A renormalized lower bound for the spin-½ Heisenberg chain with a field along x

Each site n ∈ ℤ has a spin Sₙ of length ½ (ħ = 1), and

H = Σₙ [Sₙ·Sₙ₊₁ − 1.5 Sˣₙ].

Bound the ground-state energy per site, e, by consistent marginals that a matrix-product tensor compresses.

Bounds are rounded outwards (lower ones down, upper ones up). Gaps come from the printed numbers.

Turning every second spin by π about x makes the summand SˣₙSˣₙ₊₁ − SʸₙSʸₙ₊₁ − SᶻₙSᶻₙ₊₁ − 1.5 Sˣₙ, and all below is in that frame. Take the matrix-product state with A(↑) = [[10, −1], [1, 2]] and A(↓) = [[3, 5], [−5, 6]]. On the entries 11, 12, 22 of a symmetric M, its transfer map M → ΣAMAᵀ is [[109, 10, 26], [−5, 12, 28], [26, −56, 40]], with leading eigenvalue 117.42. Contracting with the left and right fixed points [[0.763, −0.027], [−0.027, 0.237]] and [[0.763, 0.027], [0.027, 0.237]] (shown rounded) gives ⟨SˣₙSˣₙ₊₁⟩ = −0.0014, ⟨SʸₙSʸₙ₊₁⟩ = 0.1042, ⟨SᶻₙSᶻₙ₊₁⟩ = 0.1191 and ⟨Sˣₙ⟩ = 0.2426, so e ≤ −0.5886. Bond dimension χ = 48 gives e ≤ −0.59356. The best product state found has −0.53125, which puts the correlation energy at about 0.06231. Gaps to −0.59356, in brackets below, are fractions of that.

Minimizing the energy over density matrices of a window whose left and right marginals agree gives e ≥ −0.75001 on 2 sites (251%), −0.667 on 3 (118%), −0.62501 on 4 (50%), −0.608 on 5 (23%), −0.605 on 6 (18%) and −0.605 on 7 (18%), the last in 2 s.

Beyond six sites, keep only ω = (1⊗W⊗1)ρ(1⊗W⊗1)ᵀ, of side 4χ², where W sends the inner spins to the product of their matrices: ↑↑ → [[99, −12], [12, 3]], ↑↓ → [[35, 44], [−7, 17]], ↓↑ → [[35, 7], [−44, 17]], ↓↓ → [[−16, 45], [−45, 11]], and so on. If R and L multiply in one more spin's matrix on the right and on the left, the next length's ω′ ⪰ 0 has tr_right ω′ = (1⊗R)ω(1⊗R)ᵀ and tr_left ω′ = (L⊗1)ω(L⊗1)ᵀ. The state is also averaged over the rotation by π about x, which the six-site ρ must respect. The true state meets all these conditions whatever the tensor, so each entry below is a lower bound on e. A column ends when it stalls, closes the gap or reaches a preset length.

sites | side of ρ | the tensor above | a χ = 3 tensor with energy −0.5915 | a χ = 4 tensor with energy −0.59288
8 | 256 | −0.6009 (12%), 0.2 s | −0.6005 (11%), 0.6 s | −0.6005 (11%), 5 s
12 | 4096 | −0.5981 (7.3%), 0.3 s | −0.5967 (5.0%), 1 s | −0.5966 (4.9%), 12 s
16 | 65536 | −0.5977 (6.6%), 0.3 s | −0.5956 (3.3%), 2 s | −0.5953 (2.8%), 21 s
24 | 2²⁴ | −0.5976 (6.5%), 0.5 s | −0.5950 (2.3%), 4 s | −0.59446 (1.4%), 44 s
32 | 2³² | not run | −0.59481 (2.0%), 5 s | not run

Compression leaves a gap of 0.00090 at best in this table, 13 times smaller than the 0.01144 of seven full sites. A random χ = 2 tensor gives −0.605 (18%) on 12 sites. Altogether −0.59446 ≤ e ≤ −0.59356. The lower bound comes from the table's entry for 24 sites and χ = 4, and the upper from the state with χ = 48, by separate certificates that are not printed.

uncertified mean, in the turned frame | optimum on 24 sites, χ = 4 | a trial state of large χ
SˣₙSˣₙ₊₁ | −0.0164 | −0.0149
SʸₙSʸₙ₊₁ | 0.1187 | 0.1179
SᶻₙSᶻₙ₊₁ | 0.1188 | 0.1180
Sˣₙ | 0.2270 | 0.2285